28 particles with the Coulomb repulsion 1/r in a periodic 2D cell

28 identical classical particles lie in a periodic cell of area 28, which is a square. They and their images interact by v(r) = 1/r, in a uniform neutralizing background. Enclose e₀, the least value of the energy per particle e.

Bounds, including those on the frustration, are rounded outwards (lower ones down, upper ones up) after allowing for numerical error, which can move even a round value. Gaps come from the printed bounds.

The edges are 5.292, 5.292, and the wave exp(2πik·x) with indices (n₁ n₂) has k² = q/28, where q = n₁² + n₂². Take Ewald's split v = s + w with s = erfc(√π r)/r, and let a hat denote the Fourier transform. Then e = b + ½ Σ s(r) + ½ Σ m ŵ(k). The first sum is over a particle's partners and images, averaged over particles, and the second over k ≠ 0, with m = |Σ exp(2πik·x)|²/784. The constant is b = [−ŝ(0) − w(0)]/2 = −2. Both sums are nonnegative, so e₀ ≥ −2.0001.

A Bravais lattice fits if its reciprocal basis has integer indices with determinant ±28. The best found are:
basis | q | first three r (partners) | ½ Σ s | ½ Σ m ŵ | e, at most
(5 2) (4 −4) | 29, 32 | 1.018 (2), 1.069 (2), 1.15 (2) | 0.0209001 | 0.0209001 | −1.9581
(1 5) (5 −3) | 26, 34 | 0.964 (2), 1.102 (2), 1.195 (2) | 0.02382 | 0.02382 | −1.9523
(3 −4) (4 4) | 25, 32 | 0.945 (2), 1.069 (2), 1.323 (2) | 0.0266 | 0.0266 | −1.9468
(2 −4) (5 4) | 20, 41 | 0.845 (2), 1.21 (2), 1.323 (2) | 0.04312 | 0.04312 | −1.9137
None of 304 numerical descents beats the first.

Following Delsarte and Yudin, move a function g(x) = Σ g_k cos(2πk·x)/28 from the first sum to the second. Both stay nonnegative if g lies below s summed over images and g_k ≥ −ŵ(k), and the bound rises by [g₀ − g(0)]/2. Linear programs find g, and Taylor bounds on boxes prove the inequality. Gaps are relative to the 0.0419 between b and the upper bound. Unused waves have g_k = 0, so their ½ Σ m ŵ is dropped, which is listed for the best trial on the same scale. The relaxed (dual) optimum can give an unused wave an impossible m ≤ −0.002, and the first with k² < 5.5 is named.
q up to | waves | lower bound | gap | dropped | violated | seconds
9 | 28 | −1.9966 | 92% | 50% | m(3 1) = −0.38 | 0.1
18 | 60 | −1.9840 | 62% | 50% | m(4 2) = −0.28 | 0.1
29 | 96 | −1.9784 | 48% | 25% | m(6 2) = −0.23 | 0.3
61 | 192 | −1.9601 | 4.8% | under 0.1% | m(7 4) = −0.16 | 0.3
90 | 292 | −1.9595 | 3.3% | under 0.1% | m(7 7) = −0.080 | 0.7
137 | 436 | −1.9594 | 3.1% | under 0.1% | m(9 8) = −0.052 | 1.3
So −1.9594 ≤ e₀ ≤ −1.9581.

Some waves of the best certificate, with m averaged over those related by symmetry (uncertified; 0 means zero within the solvers' tolerance):
indices | number | q | k | ŵ | ŵ + g_k | m, relaxed | m, trial
(1 0) | 4 | 1 | 0.189 | 3.36 | 3.37 | 0 | 0
(1 1) | 4 | 2 | 0.267 | 1.88 | 1.88 | 0 | 0
(2 0) | 4 | 4 | 0.378 | 0.909 | 0.900 | 0 | 0
(3 1) | 8 | 10 | 0.598 | 0.224 | 0.196 | 0 | 0
(3 2) | 8 | 13 | 0.681 | 0.129 | 0.0970 | 0 | 0
(4 0) | 4 | 16 | 0.756 | 0.0769 | 0.0482 | 0 | 0
(4 1) | 8 | 17 | 0.779 | 0.0652 | 0.0375 | 0 | 0
(3 3) | 4 | 18 | 0.802 | 0.0554 | 0.0271 | 0 | 0
(4 2) | 8 | 20 | 0.845 | 0.0404 | 0.0153 | 0 | 0
(4 3) | 8 | 25 | 0.945 | 0.0189 | 0.0017 | 0 | 0
(5 0) | 4 | 25 | 0.945 | 0.0189 | 0.00060 | 0 | 0
(5 1) | 8 | 26 | 0.964 | 0.0163 | 0.00024 | 0 | 0
(5 2) | 8 | 29 | 1.018 | 0.0106 | 0 | 0.23 | 0.25
(4 4) | 4 | 32 | 1.069 | 0.00689 | 0 | 0.30 | 0.50
(5 3) | 8 | 34 | 1.102 | 0.00521 | 0 | 0.15 | 0
(6 0) | 4 | 36 | 1.134 | 0.00395 | 0 | 0.22 | 0
(6 1) | 8 | 37 | 1.150 | 0.00344 | 0 | 0.13 | 0.25
(6 2) | 8 | 40 | 1.195 | 0.00229 | 0.0013 | 0 | 0
(5 4) | 8 | 41 | 1.210 | 0.00200 | 0.00047 | 0 | 0
(6 3) | 8 | 45 | 1.268 | 0.00117 | 0.0021 | 0 | 0
(8 6) | 8 | 100 | 1.890 | 1.15×10⁻⁶ | 3.2×10⁻⁵ | 0 | 0.25
Over all waves, and from unrounded values, the trial's ½ Σ (ŵ + g_k) m is 3% of the gap, with 3% from (8 6), and its pairs' s − g is the rest.

The infinite triangular crystal has e = −1.96052. This cell provably frustrates it, by between 0.0011 and 0.0025 per particle.